Classical spins with Kitaev terms on the triangular lattice, with J₁, K₁ and J₂

The infinite triangular lattice consists of the integer points (x, y), with metric R² = x² + xy + y². Each site has a classical unit vector S in three dimensions, and each pair of class 1 has the energy J₁ S·S′ + K₁ S_γS′_γ and each pair of class 2 has the energy J₂ S·S′. For the separation (x, y) from S to S′, n is the shortest integer vector along (x + y, −x, −y), and γ is the axis on which n vanishes.

class | R² | example | pairs per site
1 | 1 | (0,0) to (1,0) | 3
2 | 3 | (0,0) to (1,1) | 3

Bound the ground-state energy per site, E₀, for (J₁, K₁, J₂) = (2, 3, 2), (−3, 3, 1), (−4, −3, 2) and (−4, 4, −3).

Decimal bounds are rounded outwards (lower ones down, upper ones up). Gaps come from the printed bounds.

The Luttinger–Tisza method relaxes |S| = 1 on every site to ⟨|S|²⟩ = 1 on average. The energy is then a quadratic form in Fourier modes, so E₀ ≥ min λ(k), where λ is the lowest eigenvalue of Λ = ½ Σ M e^(ik·r), summed over the separations r, with M the matrix of a bond S·MS′. Here k·r = ux + vy. The nonzero upper entries are
Λ(x,x) = J₁(cos u + cos(u−v) + cos v) + K₁ cos(u−v) + J₂(cos(2u−v) + cos(u+v) + cos(u−2v))
Λ(y,y) = J₁(cos u + cos(u−v) + cos v) + K₁ cos v + J₂(cos(2u−v) + cos(u+v) + cos(u−2v))
Λ(z,z) = J₁(cos u + cos(u−v) + cos v) + K₁ cos u + J₂(cos(2u−v) + cos(u+v) + cos(u−2v))

Symmetric points of the zone, with some exact eigenvalues, are:
k₁ = (0°, 0°): 3J₁ + K₁ + 3J₂ (×3)
k₂ = (180°, 0°): −J₁ − K₁ − J₂ (×2), K₁ − J₁ − J₂
k₃ = (−120°, 120°): (6J₂ − 3J₁ − K₁)/2 (×3)

For (2, 3, 2), the largest singular value of M is 5 in class 1 and 2 in class 2, so term by term E₀ ≥ −3·5 − 3·2 = −21.
In floating point, λ = 15, −7, 3/2 at the symmetric points. The least found is −7, at k₂. A grid of N steps along each reciprocal period misses at most B(2π/N)²/8, where B sums bounds on Λ's second derivatives in those phases. With B = 38, the grids N = 8, 64, 8192 (refined only where needed, in interval arithmetic) each have the least λ = −7, and so prove E₀ ≥ −10.0, −7.046, −7.0001.
Collinear spins with periods (1,0), (−1,2), pointing along [0,−1,0] at (0,0); [0,1,0] at (0,1), have energies per site, coupling by coupling, of (−2, −3, −2) and E = −7. So −7.0001 ≤ E₀ ≤ −7. Relative to the size of the upper bound, the gaps were 200% (terms) and 0.0014% (Luttinger–Tisza, all from the grid and rounding).

For (−3, 3, 1), the largest singular value of M is 3 in class 1 and 1 in class 2, so term by term E₀ ≥ −3·3 − 3·1 = −12.
Here λ = −3, −1, 6 at the symmetric points. The least found is −4.6569, at k = (90°, 45°). With B = 24, the grids N = 8, 64, 8192 each have the least λ = −4.65685, and so prove E₀ ≥ −6.6, −4.686, −4.6569. The eigenvector there is linearly polarized.
Noncoplanar spins, optimized in the 19-site cell with periods (3,2), (−2,5) (directions not listed), have energies (−3.5182, −0.2742, −0.5983) and E ≤ −4.3907. So −4.6569 ≤ E₀ ≤ −4.3907. The gaps were 173% (terms) and 6.1% (Luttinger–Tisza).

For (−4, −3, 2), the largest singular value of M is 7 in class 1 and 2 in class 2, so term by term E₀ ≥ −3·7 − 3·2 = −27.
Here λ = −9, −1, 27/2 at the symmetric points. The least found is −10, at k = (60°, 0°). With B = 46, the grids N = 8, 64, 8192 have the least λ = −9.8284, −9.9967, −10.0000, and so prove E₀ ≥ −13.4, −10.053, −10.0001. The eigenvector there is linearly polarized.
Noncoplanar spins, optimized in the 36-site cell with periods (6,0), (0,6) (directions not listed), have energies (−7.71028, −2.87176, 0.88807) and E ≤ −9.6939. So −10.0001 ≤ E₀ ≤ −9.6939. The gaps were 179% (terms) and 3.2% (Luttinger–Tisza).

For (−4, 4, −3), the largest singular value of M is 4 in class 1 and 3 in class 2, so term by term E₀ ≥ −3·4 − 3·3 = −21.
Here λ = −17, 3, −5 at the symmetric points. The least found is −17, at k₁. With B = 52, the grids N = 8, 64, 8192 each have the least λ = −17, and so prove E₀ ≥ −21.1, −17.063, −17.0001.
Parallel spins along (0,1,0) have energies (−12, 4, −9) and E = −17. So −17.0001 ≤ E₀ ≤ −17. The gaps were 24% (terms) and 0.00059% (Luttinger–Tisza, all from the grid and rounding).